Rotating before bounding: a multi-spin Ising model in a transverse field on a graph of five sites and six bonds

Each site has a spin ½ with Pauli matrices X, Y, Z, and a string is a product of these. Enclose the lowest eigenvalue E₀ of
  (a) H = 4Z₁Z₂Z₃ + Z₂Z₃Z₄ − 2X₁ − 3X₂ − 3X₃ − 2X₄ − 2X₅
  (b) H = 4Z₁Z₂Z₃ + 4Z₂Z₃Z₄ − X₁ − X₂ − X₃ − X₄ − X₅
  (c) H = −Z₁Z₂Z₃ − 3Z₂Z₃Z₄ − 5X₁ − 3X₂ − 3X₃ − 3X₄ − X₅

Bounds, including intermediate ones, are rounded outwards (lower ones down, upper ones up). Percentages come from the rounded numbers as printed.

(a) A sum Σ aP of mutually anticommuting strings squares to Σ a², so it is at least −√(Σ a²). Splitting the terms into such groups,
  −3X₂ + 4Z₁Z₂Z₃ ≥ −√(9 + 16) = −5
  −3X₃ + Z₂Z₃Z₄ ≥ −√(9 + 1) = −√10
  −2X₁ − 2X₄ − 2X₅ ≥ −6 (term by term)
and E₀ ≥ −11 − √10 ≥ −14.1623.

A unitary U = exp(iθG/2) keeps the spectrum but changes this bound, so G and θ can be chosen to improve it. A string P that anticommutes with G becomes U†PU = cP + i·sPG, where c = cos θ and s = sin θ. G = Z₁Y₂Z₃ with c = 0.6, s = −0.8 sends
  4Z₁Z₂Z₃ → 2.4Z₁Z₂Z₃ − 3.2X₂, Z₂Z₃Z₄ → 0.6Z₂Z₃Z₄ − 0.8Z₁X₂Z₄, −2X₁ → −1.2X₁ + 1.6Y₁Y₂Z₃, −3X₂ → −1.8X₂ − 2.4Z₁Z₂Z₃, −3X₃ → −1.8X₃ + 2.4Z₁Y₂Y₃
and gives H′ = −5X₂ + 0.6Z₂Z₃Z₄ − 0.8Z₁X₂Z₄ − 1.2X₁ + 1.6Y₁Y₂Z₃ − 1.8X₃ + 2.4Z₁Y₂Y₃ − 2X₄ − 2X₅.

Grouping again,
  −1.2X₁ ≥ −1.2
  −5X₂ + 2.4Z₁Y₂Y₃ ≥ −5.547
  −1.8X₃ + 1.6Y₁Y₂Z₃ + 0.6Z₂Z₃Z₄ ≥ −2.482
  −2X₄ − 0.8Z₁X₂Z₄ ≥ −2.155
  −2X₅ ≥ −2
so E₀ ≥ −13.384.

For an upper bound, use the original H and take these blocks side by side (unnormalized, with Z = 1 on ↑):
  3|↑↑↑⟩ + 5|↑↑↓⟩ + 5|↑↓↑⟩ + 3|↑↓↓⟩ + 5|↓↑↑⟩ + 3|↓↑↓⟩ + 3|↓↓↑⟩ + 5|↓↓↓⟩ on sites 1, 2 and 3, with ⟨X₁⟩ = ⟨X₂⟩ = ⟨X₃⟩ = 15/17, ⟨Z₂Z₃⟩ = 0, ⟨Z₁Z₂Z₃⟩ = −8/17
  |↑⟩ + |↓⟩ on site 4, with ⟨X₄⟩ = 1, ⟨Z₄⟩ = 0
  |↑⟩ + |↓⟩ on site 5, with ⟨X₅⟩ = 1
A term's mean is the product of its parts' means in the blocks. This gives ⟨H⟩ = 4·(−8/17) − 2·(15/17) − 3·(15/17) − 3·(15/17) − 2 − 2 = −220/17 ≤ −12.9411.

Hence −13.384 ≤ E₀ ≤ −12.9411, a gap of 3.4% of the trial energy's depth below the spectrum's mean (at 0). Numerically (uncertified) E₀ ≈ −13.0260, so the lower bound has 81% of the slack.

(b) Grouping the terms,
  −X₃ + 4Z₁Z₂Z₃ ≥ −√(1 + 16) = −√17
  −X₄ + 4Z₂Z₃Z₄ ≥ −√(1 + 16) = −√17
  −X₁ − X₂ − X₅ ≥ −3 (term by term)
and E₀ ≥ −3 − 2√17 ≥ −11.2463.

G = Y₁Z₂Z₃ with c = 0.96, s = 0.28 sends
  4Z₁Z₂Z₃ → 3.84Z₁Z₂Z₃ + 1.12X₁, −X₁ → −0.96X₁ + 0.28Z₁Z₂Z₃, −X₂ → −0.96X₂ − 0.28Y₁Y₂Z₃, −X₃ → −0.96X₃ − 0.28Y₁Z₂Y₃
and gives H′ = 4.12Z₁Z₂Z₃ + 0.16X₁ + 4Z₂Z₃Z₄ − 0.96X₂ − 0.28Y₁Y₂Z₃ − 0.96X₃ − 0.28Y₁Z₂Y₃ − X₄ − X₅.
G = Z₂Z₃Y₄ with c = 0.96, s = 0.28 sends
  4Z₂Z₃Z₄ → 3.84Z₂Z₃Z₄ + 1.12X₄, −0.96X₂ → −0.9216X₂ − 0.2688Y₂Z₃Y₄, −0.28Y₁Y₂Z₃ → −0.2688Y₁Y₂Z₃ + 0.0784Y₁X₂Y₄, −0.96X₃ → −0.9216X₃ − 0.2688Z₂Y₃Y₄, −0.28Y₁Z₂Y₃ → −0.2688Y₁Z₂Y₃ + 0.0784Y₁X₃Y₄, −X₄ → −0.96X₄ + 0.28Z₂Z₃Z₄
and gives H″ = 4.12Z₁Z₂Z₃ + 0.16X₁ + 4.12Z₂Z₃Z₄ + 0.16X₄ − 0.9216X₂ − 0.2688Y₂Z₃Y₄ − 0.2688Y₁Y₂Z₃ + 0.0784Y₁X₂Y₄ − 0.9216X₃ − 0.2688Z₂Y₃Y₄ − 0.2688Y₁Z₂Y₃ + 0.0784Y₁X₃Y₄ − X₅.

Grouping again,
  0.16X₁ − 0.2688Y₁Y₂Z₃ + 0.0784Y₁X₂Y₄ ≥ −0.323
  −0.9216X₂ − 0.2688Y₁Z₂Y₃ + 4.12Z₂Z₃Z₄ ≥ −4.231
  −0.9216X₃ + 4.12Z₁Z₂Z₃ − 0.2688Y₂Z₃Y₄ ≥ −4.231
  0.16X₄ + 0.0784Y₁X₃Y₄ − 0.2688Z₂Y₃Y₄ ≥ −0.323
  −X₅ ≥ −1
so E₀ ≥ −10.108.

For an upper bound, use the rotated H and take the state with Z₁Z₂Z₃ = Z₂Z₃Z₄ = Y₁X₂Y₄ = Y₁X₃Y₄ = −1, X₅ = 1. Only products of the fixed strings have nonzero means, so ⟨X₁⟩ = ⟨X₄⟩ = ⟨X₂⟩ = ⟨Y₂Z₃Y₄⟩ = ⟨Y₁Y₂Z₃⟩ = ⟨X₃⟩ = ⟨Z₂Y₃Y₄⟩ = ⟨Y₁Z₂Y₃⟩ = 0. This gives ⟨H″⟩ = 4.12·(−1) + 4.12·(−1) + 0.0784·(−1) + 0.0784·(−1) − 1 = −9.3968.

Hence −10.108 ≤ E₀ ≤ −9.3968, a gap of 7.6% of the trial energy's depth below the spectrum's mean (at 0). Numerically E₀ ≈ −9.6264, so the lower bound has 68% of the slack.

(c) Grouping the terms,
  −5X₁ − Z₁Z₂Z₃ ≥ −√(25 + 1) = −√26
  −3X₄ − 3Z₂Z₃Z₄ ≥ −√(9 + 9) = −3√2
  −3X₂ − 3X₃ − X₅ ≥ −7 (term by term)
and E₀ ≥ −7 − 3√2 − √26 ≥ −16.3417.

G = Z₂Z₃Y₄ with c = 0.6, s = 0.8 sends
  −3Z₂Z₃Z₄ → −1.8Z₂Z₃Z₄ − 2.4X₄, −3X₂ → −1.8X₂ − 2.4Y₂Z₃Y₄, −3X₃ → −1.8X₃ − 2.4Z₂Y₃Y₄, −3X₄ → −1.8X₄ + 2.4Z₂Z₃Z₄
and gives H′ = −Z₁Z₂Z₃ + 0.6Z₂Z₃Z₄ − 4.2X₄ − 5X₁ − 1.8X₂ − 2.4Y₂Z₃Y₄ − 1.8X₃ − 2.4Z₂Y₃Y₄ − X₅.

Grouping again,
  −5X₁ − Z₁Z₂Z₃ ≥ −5.1
  −1.8X₂ + 0.6Z₂Z₃Z₄ ≥ −1.898
  −1.8X₃ − 2.4Y₂Z₃Y₄ ≥ −3
  −4.2X₄ − 2.4Z₂Y₃Y₄ ≥ −4.838
  −X₅ ≥ −1
so E₀ ≥ −15.836.

For an upper bound, use the original H and take these blocks side by side:
  |↑⟩ + |↓⟩ on site 1, with ⟨X₁⟩ = 1, ⟨Z₁⟩ = 0
  4|↑↑↑⟩ + 3|↑↑↓⟩ + 3|↑↓↑⟩ + 4|↑↓↓⟩ + 3|↓↑↑⟩ + 4|↓↑↓⟩ + 4|↓↓↑⟩ + 3|↓↓↓⟩ on sites 2, 3 and 4, with ⟨X₂⟩ = ⟨X₃⟩ = ⟨X₄⟩ = 24/25, ⟨Z₂Z₃⟩ = 0, ⟨Z₂Z₃Z₄⟩ = 7/25
  |↑⟩ + |↓⟩ on site 5, with ⟨X₅⟩ = 1
This gives ⟨H⟩ = −3·(7/25) − 5 − 3·(24/25) − 3·(24/25) − 3·(24/25) − 1 = −15.48.

Hence −15.836 ≤ E₀ ≤ −15.48, a gap of 2.3% of the trial energy's depth below the spectrum's mean (at 0). Numerically E₀ ≈ −15.5353, so the lower bound has 84% of the slack.